Does a sum of classical squares stay positive?

(a) On the line, with [x, p] = i, let H be the Weyl-ordered operator with the symbol h = (2x² + p² − 3)² + 4x². Prove or refute the claim H ≥ 0, and enclose E₀, the infimum of ⟨H⟩.
(b) As in (a), with h = (4x² + p² − 3)² + 4x².

Bounds are rounded outwards (lower ones down, upper ones up). Gaps and percentages come from the rounded numbers as printed.

(a) Expanded, h = 4x⁴ + 4x²p² + p⁴ − 8x² − 6p² + 9. Weyl ordering turns x²p² into px²p − 1/2. So H = p⁴ + 4px²p − 6p² + 4x⁴ − 8x² + 7.

H is real, so take ψ real. Products are reduced by parts: ∫fψψ′ = −½∫f′ψ², ∫fψ′ψ″ = −½∫f′ψ′² and ∫fψψ″ = ∫(½f″ψ² − fψ′²).

The squares
  ‖ψ″ − 2x²ψ + (49/16)ψ‖² = ⟨p⁴ + 4px²p − (49/8)p² + 4x⁴ − (49/4)x² + 1377/256⟩
  (1/8)‖ψ′ + (11/2)xψ‖² = ⟨(1/8)p² + (121/32)x² − 11/16⟩
  (15/32)‖xψ‖² = ⟨(15/32)x²⟩
add up to ⟨H − 591/256⟩, so E₀ ≥ 591/256 > 2.308.

Mixing xψ′ into the squares does better:
  ‖ψ″ + 2x²ψ + (113/40)xψ′ + (73/40)ψ‖² = ⟨p⁴ + (6369/1600)px²p − (259/40)p² + 4x⁴ − (193/20)x² + 87/40⟩
  (31/1600)‖xψ′ + ψ‖² = ⟨(31/1600)px²p⟩
  (19/40)‖ψ′ + (35/19)xψ‖² = ⟨(19/40)p² + (245/152)x² − 7/8⟩
  (29/760)‖xψ‖² = ⟨(29/760)x²⟩
These add up to ⟨H − 57/10⟩, so E₀ ≥ 57/10 = 5.7.

The state e^(−7x²/8) has ⟨p⁴⟩ = 147/64, ⟨px²p⟩ = 3/4, ⟨p²⟩ = 7/8, ⟨x⁴⟩ = 12/49 and ⟨x²⟩ = 2/7, so E₀ ≤ 147/64 + 3 − 21/4 + 48/49 − 16/7 + 7 = 18003/3136 < 5.741.

So 5.700 ≤ E₀ ≤ 5.741, a gap of 0.72% of |E₀|. Numerically (uncertified) E₀ ≈ 5.7258. On the same scale the lower bounds 2.308 and 5.700 miss it by 60% and 0.45%, and the upper by 0.27%. The claim holds here. It can fail: the symbol x²p² gives px²p − 1/2, whose infimum is −1/4.

(b) Expanded, h = 16x⁴ + 8x²p² + p⁴ − 20x² − 6p² + 9. So H = p⁴ + 8px²p − 6p² + 16x⁴ − 20x² + 5.

The squares
  ‖ψ″ − 4x²ψ + (31/10)ψ‖² = ⟨p⁴ + 8px²p − (31/5)p² + 16x⁴ − (124/5)x² + 161/100⟩
  (1/5)‖ψ′ + (9/2)xψ‖² = ⟨(1/5)p² + (81/20)x² − 9/10⟩
  (3/4)‖xψ‖² = ⟨(3/4)x²⟩
add up to ⟨H − 429/100⟩, so E₀ ≥ 429/100 = 4.29.

Mixing xψ′ into the squares does better:
  ‖ψ″ + 4x²ψ + 4xψ′ + (17/8)ψ‖² = ⟨p⁴ + 8px²p − (33/4)p² + 16x⁴ − 31x² + 257/64⟩
  (9/4)‖ψ′ + (13/6)xψ‖² = ⟨(9/4)p² + (169/16)x² − 39/8⟩
  (7/16)‖xψ‖² = ⟨(7/16)x²⟩
These add up to ⟨H − 375/64⟩, so E₀ ≥ 375/64 > 5.859.

The state e^(−9x²/8) has ⟨p⁴⟩ = 243/64, ⟨px²p⟩ = 3/4, ⟨p²⟩ = 9/8, ⟨x⁴⟩ = 4/27 and ⟨x²⟩ = 2/9, so E₀ ≤ 243/64 + 6 − 27/4 + 64/27 − 40/9 + 5 = 10321/1728 < 5.973.

So 5.859 ≤ E₀ ≤ 5.973, a gap of 1.9% of |E₀|. Numerically (uncertified) E₀ ≈ 5.9615. On the same scale the lower bounds 4.290 and 5.859 miss it by 28% and 1.7%, and the upper by 0.19%. The claim holds here.